Bottom of the lowest band, from local energies, in a body-centred orthorhombic lattice with space group Imm2

A particle in the infinite continuum has H = −∇² + V, where

V = −C₁ − C₂ + 0.8 C₃
C₁ = cos x cos y
C₂ = cos x cos z
C₃ = cos y sin z

The coordinates are the phases bᵢ·r of the conventional cell's reciprocal basis, so ∇² = ∂x² + 1.5∂y² + 2∂z², with energies in units of ħ²b₁²/2m. Reciprocal vectors G = (h, j, l) have integer entries with h + j + l even, and |G|² = h² + 1.5j² + 2l². Bound the least energy E₀, which is measured from V's mean.

Bounds are rounded outwards (lower ones down, upper ones up). Percentages come from the printed numbers.

Term by term V ≥ −(1×1 + 1×1 + 0.8×1) = −2.8, and subdividing the cell proves V ≥ v = −2.29. To improve on E₀ ≥ −2.29, write H = (∇ + ∇S)†·(∇ + ∇S) + ε, with S real and periodic. Here ε = V + ∇²S − |∇S|² is the local energy of exp(−S). The first term is nonnegative and annihilates exp(−S), so min ε ≤ E₀ ≤ max ε (Barta).

Build S from C₁, C₂ and C₃. Each symmetrized wave C below has −∇²C = tC, so its coefficient in ∇Cᵢ·∇Cⱼ is that in CᵢCⱼ times (tᵢ + tⱼ − t)/2.

wave | t | size at most
C₁ | 2.5 | 1
C₂ | 3 | 1
C₃ | 3.5 | 1
C₄ = cos x sin z | 3 | 1
C₅ = cos y cos z | 3.5 | 1
C₆ = cos 2x | 4 | 1
C₇ = cos 2y | 6 | 1
C₈ = cos 2x cos y cos z | 7.5 | 1
C₉ = cos 2z | 8 | 1
C₁₀ = cos x cos 2y sin z | 9 | 1
C₁₁ = cos 2x cos 2y | 10 | 1
C₁₂ = cos x cos y sin 2z | 10.5 | 1
C₁₃ = cos 2x cos 2z | 12 | 1
C₁₄ = cos 2y cos 2z | 14 | 1

C₁² = 1/4 + (1/4) C₆ + (1/4) C₇ + (1/4) C₁₁, so |∇C₁|² = 5/8 + (1/8) C₆ − (1/8) C₇ − (5/8) C₁₁
C₁C₂ = (1/2) C₅ + (1/2) C₈, so ∇C₁·∇C₂ = (1/2) C₅ − (1/2) C₈
C₁C₃ = (1/2) C₄ + (1/2) C₁₀, so ∇C₁·∇C₃ = (3/4) C₄ − (3/4) C₁₀
C₂² = 1/4 + (1/4) C₆ + (1/4) C₉ + (1/4) C₁₃, so |∇C₂|² = 3/4 + (1/4) C₆ − (1/4) C₉ − (3/4) C₁₃
C₂C₃ = (1/2) C₁₂, so ∇C₂·∇C₃ = −C₁₂
C₃² = 1/4 + (1/4) C₇ − (1/4) C₉ − (1/4) C₁₄, so |∇C₃|² = 7/8 + (1/8) C₇ + (1/8) C₉ + (7/8) C₁₄

For S = s₁C₁ + s₂C₂ + s₃C₃, ε has mean −0.625 s₁² − 0.75 s₂² − 0.875 s₃², and its terms include C₁ times −1 − 2.5 s₁, C₂ times −1 − 3 s₂ and C₃ times 0.8 − 3.5 s₃.

The coefficients −0.4, −1/3 and 8/35 would make ∇²S cancel V. Tuned for a term-by-term estimate, S = −0.39 C₁ − 0.33 C₂ + 0.22 C₃ gives
ε = −0.2190875 − 0.025 C₁ − 0.01 C₂ + 0.03 C₃ + 0.1287 C₄ − 0.1287 C₅ − 0.0462375 C₆ + 0.0129625 C₇ + 0.1287 C₈ + 0.021175 C₉ − 0.1287 C₁₀ + 0.0950625 C₁₁ − 0.1452 C₁₂ + 0.081675 C₁₃ − 0.04235 C₁₄.
The waves add up to at most 1.0245 in size, so E₀ ≥ −1.244.

Tuned for the true minimum, S = −0.3 C₁ − 0.26 C₂ + 0.21 C₃ gives
ε = −0.1455375 − 0.25 C₁ − 0.22 C₂ + 0.065 C₃ + 0.0945 C₄ − 0.078 C₅ − 0.02815 C₆ + 0.0057375 C₇ + 0.078 C₈ + 0.0113875 C₉ − 0.0945 C₁₀ + 0.05625 C₁₁ − 0.1092 C₁₂ + 0.0507 C₁₃ − 0.0385875 C₁₄.
At (0, 0, 0), ε ≈ −0.558, and subdivision proves −0.608 ≤ ε ≤ 0.47 everywhere.

Since min ε is concave in S, it can be maximized numerically, and then proved by subdivision. The listed waves join S in order of their terms' sizes in the last ε above. The shortfall is measured from the upper end of −0.2357 ≤ E₀ ≤ −0.2356, which Ritz's method and a Schur complement give in 681 fully symmetric functions (the ground state is positive, so it has that symmetry).

waves in S | rounded coefficients of C₁, C₂, C₃ | E₀ ≥ | relative shortfall | time
C₁, C₂ and C₃ | −0.29, −0.27, 0.21 | −0.606 | 157% | 67 ms
+ C₄, C₁₂ | −0.32, −0.29, 0.17 | −0.526 | 123% | 0.1 s
+ C₅, C₈, C₁₀ | −0.34, −0.30, 0.18 | −0.447 | 90% | 0.3 s
+ C₆, C₇, C₉, C₁₁, C₁₃, C₁₄ | −0.39, −0.31, 0.22 | −0.293 | 24% | 0.8 s
+ 14 more from the previous row's ε | −0.39, −0.32, 0.22 | −0.270 | 15% | 0.7 s

Second-order perturbation theory gives −1²×(1/4)/2.5 − 1²×(1/4)/3 − 0.8²×(1/4)/3.5 ≈ −0.2290, which is provably too high, by about 2.8% of |E₀|.

Scale V by λ, and compare the first row's bound and relative shortfall with those of the Schur complement on the 6 functions of least t, which lowers λV among the rest to a floor proved afresh for each λ. Barta's bounds use the unrounded coefficients.

λ | E₀ at most | floor of λV | rounded coefficients in S | Barta | Schur
0.25 | −0.0143458 | −0.571 | −0.093, −0.081, 0.059 | −0.0489 (241%) | −0.0143506 (0.033%)
1 | −0.2356 | −2.29 | −0.29, −0.27, 0.21 | −0.606 (157%) | −0.2427 (3.0%)
4 | −3.50 | −9.13 | −0.74, −0.65, 0.53 | −4.75 (36%) | −6.08 (74%)
16 | −24.5 | −36.5 | −1.7, −1.5, 1.2 | −26.5 (8.2%) | −37.2 (52%)

Barta's bound is the higher only at λ = 4 and 16.